Bounds on the pair-binding energy of a 12-site piece of the triangular lattice in the attractive Hubbard model

The sites, with one orbital each, lie on a triangular grid:

   1
 2   3   4   5
   6       7   8
     9  10
  11  12

The 18 nearest-neighbour bonds are 1–2–3–4–5, 7–8, 9–10, 11–12, 1–3, 2–6, 3–6, 4–7, 5–7, 5–8, 6–9, 7–10, 9–11, 9–12 and 10–12. The Hamiltonian is H = −t Σ hᵢⱼ + U Σ nᵢ↑nᵢ↓, where hᵢⱼ = Σσ (c†ᵢσ cⱼσ + h.c.) hops along a bond. Here t = −1 and U = −6, so energies are in units of |t|.

E(N) is the lowest energy of this finite lattice model with N electrons and any spin. We bound Δ = E(12) + E(10) − 2E(11).

Bounds are rounded outwards (lower ones down, upper ones up). Differences and percentages come from the printed numbers.

The one-electron levels are −2.2731, −1.6996 (twice), −1 (three times), 0.1404, 0.2391 (twice), 2.4605 (twice) and 3.1326, so 11 free electrons leave an open shell, with five in the three orbitals at −1.

energy | N = 10 | N = 11 | N = 12 | second difference
free electrons | −15.3446 | −16.3446 | −17.3446 | 0.0000
least interaction energy | −30 | −30 | −36 | −6
best determinant found (upper bounds) | −34.697 | −36.345 | −41.369 | −3.376
Lanczos vector (upper bounds) | −36.073 | −37.964 | −42.810 | −2.955

The Lanczos vectors have spins 0, 1/2 and 0. To prove Δ < 0, a lower bound on E(11) must exceed the mean of its neighbours' upper bounds, −39.4415. For each N we minimize ⟨H⟩ over moments for which ⟨A†B⟩ is a positive semidefinite matrix and ⟨A†(Σnᵢ − N)⟩ = 0, averaging over the three permutations of the sites that preserve H, and verify the dual solution in interval arithmetic. For N = 11 every multiplet has a member with total Sᶻ = ½, so that is fixed too. Rung 0 draws A and B from 1, cᵢσ, nᵢ, nᵢ↑nᵢ↓, cᵢ↑cᵢ↓ and the spins Sᵢ, and each later rung adds a family, all together with adjoints, spin-rotated images and i ↔ j.

rung | added | most moments | seconds | E(10) ≥ | E(11) ≥ | E(12) ≥ | Δ ≥ | Δ ≤
0 | – | 298 | 0.3 | −45.345 | −46.345 | −53.345 | −22.762 | 13.807
1 | nᵢ↓cᵢ↑ on the 12 sites | 430 | 0.3 | −37.642 | −40.049 | −44.389 | −6.103 | 1.215
2 | c†ⱼ↓cᵢ↑cᵢ↓ on the 18 bonds | 1266 | 2.3 | −37.265 | −39.644 | −43.957 | −5.294 | 0.405
3 | nᵢcⱼ↑ on the 18 bonds | 2686 | 11 | −36.477 | −38.824 | −43.151 | −3.700 | −1.235
4 | c†ᵢσ cⱼσ′ and cᵢσ cⱼσ′ on the 18 bonds | 3888 | 26 | −36.472 | −38.816 | −43.144 | −3.688 | −1.251

Rung 3 is the first to prove Δ < 0, so no chemical potential makes N = 11 the ground state. Moving one electron between two separate copies that hold 11 each lowers their total energy by 1.251 to 3.688. The last brackets on the three energies are 0.399, 0.852 and 0.334 wide, which makes that on Δ 2.437 wide, or 82% of the trial states' |Δ|.

Rung 3 gives these bounds when it is told less about the sector. With only the mean number fixed, it admits an equal mixture of 10 and 12 electrons, so no list of operators could prove Δ < 0.

rung 3 with | E(10) ≥ | E(11) ≥ | E(12) ≥ | Δ ≥ | Δ ≤
no condition on Sᶻ | −36.477 | −39.864 | −43.151 | −3.700 | 0.845
only ⟨Σnᵢ⟩ = N | −36.477 | −39.864 | −43.151 | −3.700 | 0.845

These are some of the last rung's uncertified moments, with the symmetry-averaged trial states' in brackets.

moment | N = 10 | N = 11 | N = 12
⟨n₁⟩ | 0.497 (0.458) | 0.565 (0.425) | 0.685 (0.609)
⟨n₂⟩ | 1.102 (1.127) | 1.254 (1.414) | 1.366 (1.448)
⟨n₃⟩ | 1.101 (1.197) | 1.123 (1.240) | 1.305 (1.453)
⟨n₄⟩ | 0.633 (0.551) | 0.724 (0.587) | 0.644 (0.490)
Σ⟨nᵢ↑nᵢ↓⟩ | 4.236 (4.240) | 4.408 (4.317) | 5.117 (5.104)

Around other electron numbers, rung 2 gives:

N | E(N) ≥ | E(N) ≤ | Δ ≥ | trial Δ | Δ ≤
7 | −25.829 | −24.090 | – | – | –
8 | −30.266 | −29.201 | −0.329 | 3.242 | 5.372
9 | −32.902 | −31.070 | −5.391 | −3.134 | 0.530
10 | −37.265 | −36.073 | −0.400 | 3.112 | 5.496
11 | −39.644 | −37.964 | −5.294 | −2.955 | 0.405
12 | −43.957 | −42.810 | −0.051 | 3.284 | 5.578
13 | −46.027 | −44.372 | −5.355 | −2.889 | 0.421
14 | −50.142 | −48.823 | −0.393 | 2.942 | 5.580
15 | −52.012 | −50.332 | – | – | –